A stack of four layers of electrons

Fermions with the Coulomb interaction fill parallel planes, each with density 1/(πr_s²) and a neutralizing background in that plane, with no tunnelling. In Hartree units, we bound the ground-state energy per particle, ε, for d = 20, 40 and 80.

Layer | Height z | Charge | r_s | Flavours | Principal masses
1 | 0 | −1 | 80 | 2 | 1, 9
2 | d | −1 | 40 | 6 | 2
3 | 2d | −1 | 30 | 2 | 5, 10
4 | 3d | −1 | 30 | 2 | 1

Bounds on ε are rounded outwards (lower ones down, upper ones up). Gaps and the trial's gain come from the printed numbers.

A layer with ν flavours has kinetic energy at least t = 1/(ν m r_s²), and its Fermi sea has the exchange energy −8/(3π√ν r_s), with m the masses' geometric mean and exchange reduced by the ellipse. From above, each layer is independently a sea, a polarized sea or a crystal (a polarized determinant of Gaussians on a triangular lattice). Let x be its share of the particles.

Layer | Share x | t | Exchange | Best state | Kinetic | Potential
1 | 9/173 | 0.0000260 | −0.00697 | crystal | 0.000455 | −0.01333
2 | 36/173 | 0.0000521 | −0.00866 | crystal | 0.00141 | −0.02649
3 | 64/173 | 0.0000786 | −0.0199 | crystal | 0.00104 | −0.03577
4 | 64/173 | 0.000556 | −0.0200 | crystal | 0.00308 | −0.03426
So Σxt = 0.00025 and ε ≤ −0.0302.

From below (Onsager, Lieb–Narnhofer), smear each charge of layer i, and its background, over a ball of radius Rᵢ, and let zᵢⱼ be the layers' distances. By Newton's theorem that can only lower repulsion. The smeared energy is positive, once the self-energies 3x/(5R) are added. A sheet's potential is −2πn|z|, so unsmearing the backgrounds costs xᵢ⟨|zᵢⱼ + h − h′| − zᵢⱼ⟩/r_s,j² for each ordered pair of layers, h and h′ being heights in their balls. Within a layer that's 18xR/(35r_s²). For hollow shells 3/5 and 18/35 become 1/2 and 2/3.

d = 20 | 1 | 2 | 3 | 4
R | 39 | 29 | 25 | 26
R/r_s | 0.49 | 0.73 | 0.83 | 0.87
self-energy | 0.00080 | 0.00431 | 0.00888 | 0.00854
own background | 0.00016 | 0.00194 | 0.00528 | 0.00550
The overlap 3–4 (25 + 26 > 20) costs 0.00132, 2–3 (29 + 25 > 20) costs 0.00092, 1–2 (39 + 29 > 20) costs 0.00028, 1–3 (39 + 25 > 40) costs 0.00003 and 2–4 (29 + 26 > 40) costs 0.00002. The remaining overlap 1–4 costs less than 0.00001. So ε ≥ 0.00025 − 0.02253 − 0.01288 − 0.00258, which certifies −0.0378.

d = 40 | 1 | 2 | 3 | 4
R | 53 | 37 | 30 | 31
R/r_s | 0.66 | 0.93 | 1.0 | 1.0
self-energy | 0.00059 | 0.00337 | 0.00740 | 0.00716
own background | 0.00022 | 0.00247 | 0.00634 | 0.00655
The overlap 2–3 (37 + 30 > 40) costs 0.00015, 1–2 (53 + 37 > 40) costs 0.00013 and 3–4 (30 + 31 > 40) costs 0.00011. The remaining overlap 1–3 costs less than 0.00001. So ε ≥ 0.00025 − 0.01852 − 0.01558 − 0.00040, which certifies −0.0343.

d = 80 | 1 | 2 | 3 | 4
R | 75 | 43 | 32 | 32
R/r_s | 0.94 | 1.1 | 1.1 | 1.1
self-energy | 0.00042 | 0.00290 | 0.00694 | 0.00694
own background | 0.00031 | 0.00288 | 0.00676 | 0.00676
The overlap 1–2 (75 + 43 > 80) costs 0.00001. So ε ≥ 0.00025 − 0.01720 − 0.01671 − 0.00001, which certifies −0.0337.

ε ≥ | d = 20 | d = 40 | d = 80
equal shells | −0.0398 (R = 21) | −0.0360 (R = 26) | −0.0356 (R = 28)
unequal shells | −0.0395 | −0.0356 | −0.0351
unequal balls | −0.0378 | −0.0343 | −0.0337
best gap/0.0305, the trial's gain over Σxt | 25% | 13% | 11%